The saturation field of the spin-½ Heisenberg ladder with unequal legs

Each cell n ∈ ℤ has spins aₙ and bₙ of length ½ (ħ = 1), and

H = H₀ − h Sᶻ_total, with H₀ = Σₙ [aₙ·aₙ₊₁ + 0.25 bₙ·bₙ₊₁ − 2 aₙ·bₙ].

Bracket h_sat, the least h at which the polarized state is a ground state.

Upper bounds are rounded up, after adding a tiny safety margin.

The polarized state has ⟨H₀⟩ = 1/4 + 0.25 × 1/4 − 2 × 1/4 = −0.1875 per cell. A magnon (one spin lowered by a step) of momentum k costs an eigenvalue of h + T, where the Hermitian matrix T has

T_aa = cos k, T_bb = 0.75 + 0.25 cos k, T_ab = −1.

With u = cos k, det(h + T) = h² + 1.25uh + 0.75h + 0.25u² + 0.75u − 1. This is h(h + 2) at k = 0 and (h + 1)(h − 1.5) at k = π. Over all k, the largest root in h occurs at k = π. Below it a magnon lowers the energy, so h_sat ≥ h₁ = 1.5, where det(h + T) = 0.25(u + 1)(u + 9.5).

For each spin let ν = ½ − Sᶻ and β = S⁺. Then, summing the quadratic form over sites, H = const + β†(h + T)β + V, with

V = Σₙ [ν(aₙ)ν(aₙ₊₁) + 0.25 ν(bₙ)ν(bₙ₊₁) − 2 ν(aₙ)ν(bₙ)].

At h = 1.5, with |A|² = A†A, β†(h + T)β = Σₙ [(1/2) |a⁺ₙ + a⁺ₙ₊₁|² + (1/8) |b⁺ₙ + b⁺ₙ₊₁|² + (1/2) |a⁺ₙ − 2b⁺ₙ|²]. Magnons attract through ν(aₙ)ν(bₙ), so h₁ might not suffice.

From above, H is the sum of the translates of

K = a₁·a₂ + (1/4) b₁·b₂ − a₁·b₁ − a₂·b₂ − h[(1/2) (aᶻ₁ + aᶻ₂ + bᶻ₁ + bᶻ₂)],

whose polarized state lies below all its states with 1, 2, 3 and 4 magnons beyond h ≈ 1.50000, 1.045, 0.500 and 0.000, so h_sat ≤ 1.50001.

So 1.5 ≤ h_sat ≤ 1.50001, which is within 0.00001 of h₁.

With coupling g on aₙ·bₙ, the cluster b₁…a₄ confirms each h₁ as h_sat to 0.00001:

g | h₁ | reached at
−0.5 | (4 + √10)/4 ≈ 1.7906 | k = π
−1 | (3 + √13)/4 ≈ 1.6514 | k = π
−3 | (−1 + 3√5)/4 ≈ 1.4271 | k = π
−4 | (−3 + √73)/4 ≈ 1.3860 | k = π
−6 | (−7 + 3√17)/4 ≈ 1.3423 | k = π